Anderson's cluster bound for the Ising model in a tilted field on the infinite diamond lattice

Each site is bonded to its four nearest neighbours. With Pauli matrices, H = Σ J ZᵢZⱼ − Σ h Xᵢ − Σ b Zᵢ. Enclose the ground-state energy per site, e₀, for
  J = −1; h = 5; b = 2

Bounds are rounded outwards (lower ones down, upper ones up). Percentages come from the rounded numbers as printed.

The lattice contains a star with four arms, with bonds 1–2, 1–3, 1–4, 1–5. Let K be the same model on this cluster, with J = −4; h = 20 on site 1 and 5 elsewhere; b = 8 on site 1 and 2 elsewhere. Its couplings total ΣJ = −16, Σh = 40, Σb = 16, which is what H has for 8 sites, counting half of each bond at a site. The lattice's symmetries reach every site and every bond, so all copies of K add up to a multiple of H. Hence e₀ is at least K's lowest level divided by that number of sites.

No off-diagonal element is positive, so by Perron–Frobenius some ground state is nonnegative and has every symmetry. Up to the site permutations (2 3 4 5) and (2 3), the amplitudes (with their weights) are ψ₁ on ↑↑↑↑↑ (1), ψ₂ on ↓↑↑↑↑ (1), ψ₃ on ↑↓↑↑↑ (4), ψ₄ on ↓↓↑↑↑ (4), ψ₅ on ↑↓↓↑↑ (6), ψ₆ on ↓↓↓↑↑ (6), ψ₇ on ↑↓↓↓↑ (4), ψ₈ on ↓↓↓↓↑ (4), ψ₉ on ↑↓↓↓↓ (1), ψ₁₀ on ↓↓↓↓↓ (1). The weight w counts the configurations that share an amplitude. K is symmetric for the squared norm Σ wψ², and ⟨K⟩ = Σ wψ(Kψ)/Σ wψ². On the amplitudes, K acts as
  (Kψ)₁ = −32ψ₁ − 20ψ₂ − 20ψ₃
  (Kψ)₂ = −20ψ₁ + 16ψ₂ − 20ψ₄
  (Kψ)₃ = −5ψ₁ − 20ψ₃ − 20ψ₄ − 15ψ₅
  (Kψ)₄ = −5ψ₂ − 20ψ₃ + 12ψ₄ − 15ψ₆
  (Kψ)₅ = −10ψ₃ − 8ψ₅ − 20ψ₆ − 10ψ₇
  (Kψ)₆ = −10ψ₄ − 20ψ₅ + 8ψ₆ − 10ψ₈
  (Kψ)₇ = −15ψ₅ + 4ψ₇ − 20ψ₈ − 5ψ₉
  (Kψ)₈ = −15ψ₆ − 20ψ₇ + 4ψ₈ − 5ψ₁₀
  (Kψ)₉ = −20ψ₇ + 16ψ₉ − 20ψ₁₀
  (Kψ)₁₀ = −20ψ₈ − 20ψ₉
For any positive ψ, the lowest level is a weighted average of the entry-by-entry ratios Kψ/ψ, as the overlap of ψ with that nonnegative ground state shows. So the least ratio is a lower bound (Barta). ψ = (90, 34, 39, 19, 18, 12, 9, 8, 5, 6) gives Kψ = (−4340, −1636, −1880, −902, −864, −534, −419, −358, −220, −260), so e₀ ≥ (−434/9)/8 = −217/36 ≥ −6.0278.

For an upper bound, give every site the unnormalized amplitudes (7, 3) on ↑, ↓, with ⟨Z⟩ = 20/29 and ⟨X⟩ = 21/29. With 2 bonds per site, e₀ ≤ −2·(20/29)·(20/29) − 5·(21/29) − 2·(20/29) = −5005/841 ≤ −5.9512.

Hence −6.0278 ≤ e₀ ≤ −5.9512, a gap of 1.3% of the trial energy's depth below the spectrum's mean (at 0).